Ground-state energy in 7 dimensions of matter with the Riesz repulsion 1/r¹⁴

Identical classical particles lie in 7 dimensions at mean density 1, with the pair energy v(r) = 1/r¹⁴. Bound e₀, the infimum of the energy per particle e over all periodic configurations, with any cell and any number of particles in it.

Bounds are rounded outwards (lower ones down, upper ones up). Gaps come from the printed bounds.

The potential is a mixture of Gaussians, v = ∫ exp(−τr²) dμ with dμ = τ⁶ dτ/Γ(7). Each is positive and has a positive transform, so it contributes at least the larger of 0 and [(π/τ)^(7/2) − 1]/2. So split v at τ = π into the narrow part s = Γ(7, πr²)/(Γ(7) r¹⁴) and the wide part w, with ŵ(k) = ∫₀^π (π/τ)^(7/2) exp(−π²k²/τ) dμ. Poisson summation gives
e = b + ½ Σ n s(r) + ½ Σ m ŵ(k),
where n is the mean number of partners at distance r, m ≥ 0 is the Bragg intensity at |k| > 0 (1 for each reciprocal vector of a lattice), and transforms use exp(−2πik·x). Both sums are nonnegative, as in Onsager's argument, so e₀ ≥ b = [ŵ(0) − w(0)]/2 ≈ (1.19853 − 0.59926)/2, which rounds down to 0.29963.

The lowest six of 8 crystals, with both sums taken over all shells and their tails bounded:
crystal | first two r (n) | ½ Σ n s | first two k (m) | ½ Σ m ŵ | e, at most
D₇⁺ | 1.323 (64), 1.414 (84) | 0.6227 | 1.323 (64), 1.414 (84) | 0.0896 | 1.0120
E₇ | 1.346 (126), 1.903 (756) | 0.64856 | 1.287 (56), 1.486 (126) | 0.09320 | 1.0414
E₇* | 1.287 (56), 1.486 (126) | 0.71387 | 1.346 (126), 1.903 (756) | 0.09228 | 1.1058
D₇ | 1.281 (84), 1.811 (574) | 0.9782 | 1.104 (14), 1.461 (128) | 0.1192 | 1.3971
A₇ | 1.219 (56), 1.724 (420) | 1.4340 | 1.085 (16), 1.421 (56) | 0.1391 | 1.8728
D₇* | 1.104 (14), 1.461 (128) | 1.7740 | 1.281 (84), 1.811 (574) | 0.1129 | 2.1866

The sums can't both be small. For any radial Schwartz function g, Σ n g(r) − Σ m ĝ(k) = ĝ(0) − g(0), so g ≤ s and ĝ ≥ −ŵ give Cohn and Kumar's bound e₀ ≥ b + [ĝ(0) − g(0)]/2. One shell, the same in r and k, satisfies this identity for every cubic in x = πr² times e⁻ˣ if 8x² − 66x + 99 = 0 and n = m = eˣ/((4/7)x − 1). The larger root is x = 6.279, so r = 1.4138 and n = 206.08. A cubic can thus gain at most (206.08/2)(0.0044066 + 0.00075601), which rounds up to 0.532. With x = πr² and y = πk², the transform takes x, x², x³ times e⁻ˣ to 3.5 − y, 15.75 − 9y + y², 86.625 − 74.25y + 16.5y² − y³ times e⁻ʸ. So
g = (1.02 + 0.198x + 0.167x² − 0.0264x³) e⁻ˣ has
ĝ = (2.05635 + 0.2592y − 0.2686y² + 0.0264y³) e⁻ʸ.
Interval arithmetic proves both inequalities for this pair, which gains 0.518175: e₀ ≥ 0.81.

Optimized polynomials, verified in the same way. Gaps are relative to the upper bound. The shells (uncertified) are the first with a weight over 0.001 in the relaxed optimum, the cheapest n, m ≥ 0 that obey Poisson's formula to that degree. No configuration need have them.
degree | r (n) | k (m) | lower bound | gap | seconds
3 | 1.414 (206) | 1.414 (206) | 0.831 | 18% | 0.08
7 | 1.374 (154), 2.037 (1574) | 1.374 (154), 2.037 (1574) | 0.9429 | 6.8% | 0.1
11 | 1.368 (147), 1.988 (1161) | 1.368 (147), 1.988 (1161) | 0.9614 | 5.0% | 0.1
19 | 1.366 (145), 1.972 (1041) | 1.366 (145), 1.972 (1041) | 0.9666 | 4.5% | 0.2
31 | 1.366 (145), 1.971 (1031) | 1.366 (145), 1.971 (1031) | 0.9669 | 4.5% | 0.3
So 0.9669 ≤ e₀ ≤ 1.0120.

On the D₇⁺ crystal, the slack n (s − g)/2 or m (ŵ + ĝ)/2 of the last g is shared as 38.8% at r = 1.323, 27.1% at r = 1.414, 1.4% at r = 1.936, 16.0% at k = 1.323, 13.6% at k = 1.414, 1.2% at k = 1.936 and 1.9% farther out.

With the g of degree 31, Σ n (s − g) is at most twice the gap of 0.0451 in any configuration at least as good as the best crystal here. For r ≤ 1.1, s − g ≥ 0.15, so a particle averages at most 0.61 partners there, where an ideal gas has 9.2.